Ising model on the pyrochlore lattice, with J₁, J₂, W and h

The infinite pyrochlore lattice has sites (0,0,0), (1,1,0), (1,0,1), (0,1,1), repeated with periods (2,2,0), (2,0,2) and (0,2,2), with metric R² = x² + y² + z². Each site has a spin σ = ±1, and H = Σ J σᵢσⱼ + Σ W σᵢσⱼσₖ − Σ h σᵢ, counting each pair once, with couplings labelled by symmetry class. W acts on every image of the straight row (0,0,0), (1,1,0), (2,2,0) (3 per site).

class | R² | example | pairs per site
1 | 2 | (0,0,0) to (1,1,0) | 3
2 | 6 | (0,0,0) to (2,−1,1) | 6

Bound the ground-state energy per site, E₀, for (J₁, J₂, W, h) = (4, −1, 1, 13), (8, −3, −1, 5), (6, 3, 1, 7), (3, 1, 1, 12) and (4, 1, −1, 9).

With spatial averages M = ⟨σ⟩, C = ⟨σᵢσⱼ⟩ and T = ⟨σᵢσⱼσₖ⟩, the energy per site is E = 3J₁C₁ + 6J₂C₂ + 3WT − hM. An inequality that holds in every state of a small cluster can be averaged over all the cluster's symmetry images. That makes it a linear constraint on these moments in any configuration, periodic or not. Below, a, b, c, … are the values on a cluster's sites, in order, and brackets give the classes of their pairs. Each step adds a constraint that the last optimum violates, and minimizes E again. The steps were picked from a wider search, with the final certificate known.

For (4, −1, 1, 13), E = −13M + 12C₁ − 6C₂ + 3T. Term by term, E ≥ −34 at the moments (M, C₁, C₂, T) = (1, −1, 1, −1).
On the pair a (0,0,0), b (1,1,0) [in class 1], L₁ = ⟨(1−a)(1−b)⟩ = 1 − 2M + C₁ ≥ 0. It was −2 at the last optimum; now linear programming gives E ≥ −21 at (0, −1, 1, −1).
On the triangle a (0,0,0), b (1,1,0), c (2,−1,1) [ab in class 1; ac, bc in 2], ⟨(a+b−c)²⟩ = 3 + 2C₁ − 4C₂ ≥ 1, as the sum is odd, so L₂ = 1 + C₁ − 2C₂ ≥ 0. It was −2; now E ≥ −15 at (0, −1, 0, −1).
On (0,0,0), (1,1,0), (1,0,1) [all pairs in class 1], (a+b+c)² ≥ 1 gives L₃ = 1 + 3C₁ ≥ 0. It was −2; now E ≥ −40/3 at (1/3, −1/3, 1/3, −1).
On the regular tetrahedron a (0,0,0), b (1,1,0), c (1,0,1), d (0,1,1) [all pairs in class 1], ⟨(a+b+c+d−1)²⟩ = 5 − 8M + 12C₁ ≥ 1, so L₄ = 1 − 2M + 3C₁ ≥ 0. It was −2/3; now E ≥ −25/2 at (1/2, 0, 1/2, −1).
On (0,0,0), (1,1,0), (2,2,0), add these lines, whose means follow the arrows:
  −(a + c) → −2M
  −(ab + bc) → −2C₁
  2abc → 2T
Over 2³ states the least sum is −2, so L₅ = 1 − M − C₁ + T ≥ 0. It was −1/2; now E ≥ −11 at (1/2, 0, 1/2, −1/2).
The certificate is E + 11 = (3/2)L₁ + 3L₂ + (7/2)L₄ + 3L₅, in which no term is negative. From above, a search of periodic cells suggests σ = −1 only at (0,0,0), (2,3,1), (3,1,2), (1,2,3), with periods (4,0,0), (0,4,0), (0,0,4) (16-site cell). Per cell 24 of 48 and 24 of 96 pairs are antiparallel, which matches the optimum, so E₀ = −11.
Relative to the ordering energy (a uniformly random configuration’s energy minus this one’s), 11, the gap went 209%, 91%, 36%, 21%, 14%, 0, and dropping one constraint reopens it to 9.1% (L₁), 27% (L₂), 21% (L₄) or 14% (L₅). For general couplings the multipliers are (3h − 6J₁ − 6J₂ − 15W)/4 on L₁, −3J₂ on L₂, (6J₁ + 6J₂ + 9W − h)/4 on L₄ and 3W on L₅. Varying W alone, the proof holds for 0 ≤ W ≤ 7/5.

For (8, −3, −1, 5), E = −5M + 24C₁ − 18C₂ − 3T. With L₁ to L₅, E ≥ −17 at (0, −1/3, 1/3, 1).
On the sites of L₅, add:
  −(a + c) → −2M
  ab + bc → 2C₁
  −2abc → −2T
Over 2³ states the least sum is −2, so L₆ = 1 − M + C₁ − T ≥ 0. It was −1/3; now E ≥ −16 at (0, −1/3, 1/3, 2/3).
On a (2,1,−1), b (0,0,0), c (1,1,0), d (2,2,0), e (1,0,1), f (0,1,1), add:
  −(a + b + d + f) − 2c → −6M
  ac + ad + bc + be + bf + cd + cf + ef → 8C₁
  −(ab + ae + de + df) → −4C₂
  −(acf + bcd) → −2T
Over 2⁶ states the least sum is −4, so L₇ = 2 − 3M + 4C₁ − 2C₂ − T ≥ 0. It was −2/3; now E ≥ −46/3 at (−1/3, −1/3, 1/3, 1).
On the sites of L₄, ⟨(a+b+c+d+1)²⟩ = 5 + 8M + 12C₁ ≥ 1, so L₈ = 1 + 2M + 3C₁ ≥ 0. It was −2/3; now E ≥ −14 at (0, −1/3, 1/3, 0).
The certificate is E + 14 = 6L₂ + 3L₇ + 2L₈. Take σ = −1 only where 2x + y ≡ 0, 1 mod 4 (8-site cell). Per cell 16 of 24 and 16 of 48 pairs are antiparallel, which matches the optimum, so E₀ = −14.
Relative to the ordering energy, 14, the gap went 21%, 14%, 9.5%, 0, and dropping one constraint reopens it to 55% (L₂), 14% (L₇) or 9.5% (L₈). The simpler choice of σ = −1 only where x − y − z ≡ 2 mod 4 (4-site cell) has moments (1/2, 0, 0, 1/2), so the certificate's nonzero terms are L₂ = 1 and L₈ = 2, and it lies 6·1 + 2·2 = 10 above the lower bound.

For (6, 3, 1, 7), E = −7M + 18C₁ + 18C₂ + 3T. With L₁ to L₈, E ≥ −27 at (0, −1/3, −1, −1).
On (2,2,0), (1,0,1), (3,1,2) [all pairs in class 2], (a+b+c)² ≥ 1 gives L₉ = 1 + 3C₂ ≥ 0. It was −2; now E ≥ −15 at (0, −1/3, −1/3, −1).
On the sites of L₅, add:
  a + c → 2M
  ab + bc → 2C₁
  2abc → 2T
Over 2³ states the least sum is −2, so L₁₀ = 1 + M + C₁ + T ≥ 0. It was −1/3; now E ≥ −14 at (1/5, −1/5, −1/3, −1).
On the sites of L₇, add:
  b + e + f − c → 2M
  2(ac + ad + cd) + be + ce + ef → 9C₁
  2(ae + de) + ab + df → 6C₂
  acf + bcd → 2T
Over 2⁶ states the least sum is −5, so L₁₁ = 5 + 2M + 9C₁ + 6C₂ + 2T ≥ 0. It was −2/5; now E ≥ −232/17 at (4/17, −3/17, −1/3, −16/17).
On a (2,1,−1), b (1,2,−1), c (0,0,0), d (1,1,0), e (2,2,0), f (1,0,1), g (0,1,1), add:
  −3(a + b + c + e + f + g) − 12d → −30M
  5(ad + bd + cd + de + df + dg) + 2(ab + ae + be + cf + cg + fg) → 42C₁
  2(ac + af + bc + bg + ef + eg) → 12C₂
  2(adg + bdf + cde) → 6T
Over 2⁷ states the least sum is −18, so L₁₂ = 3 − 5M + 7C₁ + 2C₂ + T ≥ 0. It was −52/51; now E ≥ −12 at (0, −1/3, −1/3, 0).
The certificate is E + 12 = (2/23)L₈ + (82/23)L₉ + (15/23)L₁₁ + (39/23)L₁₂. Take σ = −1 only where y ≡ 0 mod 2 (4-site cell). Per cell 8 of 12 and 16 of 24 pairs are antiparallel, which matches the optimum, so E₀ = −12.
Relative to the ordering energy, 12, the gap went 125%, 25%, 17%, 14%, 0, and dropping one constraint reopens it to 59% (L₉), 5.6% (L₁₁) or 14% (L₁₂). Dropping just L₈ costs nothing. As M = (5/46)L₈ − (1/23)L₉ + (3/46)L₁₁ − (3/23)L₁₂, any configuration within ε of E₀ has −(1/13)ε ≤ M ≤ (5/4)ε.

For (3, 1, 1, 12), E = −12M + 9C₁ + 6C₂ + 3T. With L₁ to L₁₂, E ≥ −26/3 at (5/9, 1/9, −1/3, −1/3).
On the tetrahedron a (−1,−1,0), b (0,0,0), c (1,0,1), d (0,1,1) [ab, bc, bd, cd in 1; ac, ad in 2], ⟨(a+b+c+d−1)²⟩ = 5 − 8M + 8C₁ + 4C₂ ≥ 1, so L₁₃ = 1 − 2M + 2C₁ + C₂ ≥ 0. It was −2/9; now E ≥ −8 at (1/3, 0, −1/3, −2/3).
On a (2,1,−1), b (1,2,−1), c (0,0,0), d (1,1,0), e (2,2,0), f (1,0,1), g (0,1,1), k (3,2,1), l (2,0,2), add:
  −(k + l) − 2(a + b + c + g) − 4(e + f) − 6d → −24M
  3(de + df) + 2(be + cf) + ab + ad + ae + bd + cd + cg + dg + fg → 18C₁
  2(bc + ef) + ac + af + ak + bg + eg + gl + kl → 11C₂
  2(bdf + cde) + bek + cfl → 6T
Over 2⁹ states the least sum is −13, so L₁₄ = 13 − 24M + 18C₁ + 11C₂ + 6T ≥ 0. It was −8/3; now E ≥ −20/3 at (31/45, 17/45, −1/3, 1/15).
The certificate is E + 20/3 = (1/6)L₉ + (1/2)L₁₄. Take σ = −1 only where z ≡ 0 mod 3 (12-site cell). Per cell 16 of 36 and 48 of 72 pairs are antiparallel, and the moments are (1/3, 1/9, −1/3, −5/9), so E₀ = −20/3.
Relative to the ordering energy, 20/3, the gap went 30%, 20%, 0, and dropping one constraint reopens it to 5.0% (L₉) or 20% (L₁₄). The simpler choice of σ = −1 only at (1,1,0), (0,1,1), (1,3,2), with periods (2,0,2), (2,0,−2), (0,4,0) (8-site cell) has moments (1/4, −1/6, −1/6, −1/12), so the certificate's nonzero terms are L₉ = 1/2 and L₁₄ = 5/3, and it lies (1/6)·(1/2) + (1/2)·(5/3) = 11/12 above the lower bound.

For (4, 1, −1, 9), E = −9M + 12C₁ + 6C₂ − 3T. With L₁ to L₁₄, E ≥ −8 at (0, −1/3, −1/3, 2/3).
On a cluster of 9 sites, optimized weights (not listed), checked on all 2⁹ states, give L₁₅ = 25 − 34M + 46C₁ + 23C₂ − 12T ≥ 0. It was −6; now E ≥ −13/2 at (1/2, 1/6, −1/3, 2/3).
The certificate is E + 13/2 = (1/4)L₁₃ + (1/4)L₁₅. Take σ = −1 only at (0,0,0), (1,1,0), (1,5,0), with periods (2,0,2), (0,2,2), (2,2,−4) (8-site cell). Per cell 14 of 24 and 28 of 48 pairs are antiparallel, and the moments are (1/4, −1/6, −1/6, 5/12), so E₀ = −13/2.
Relative to the ordering energy, 13/2, the gap went 23%, 0, and dropping one constraint reopens it to 0.85% (L₁₃) or 23% (L₁₅). The simpler choice of σ = −1 only where y ≡ 0 mod 2 (4-site cell) has moments (0, −1/3, −1/3, 0), so the certificate's nonzero term is L₁₅ = 2, and it lies (1/4)·2 = 1/2 above the lower bound.

The searches whose results were kept took 2 s.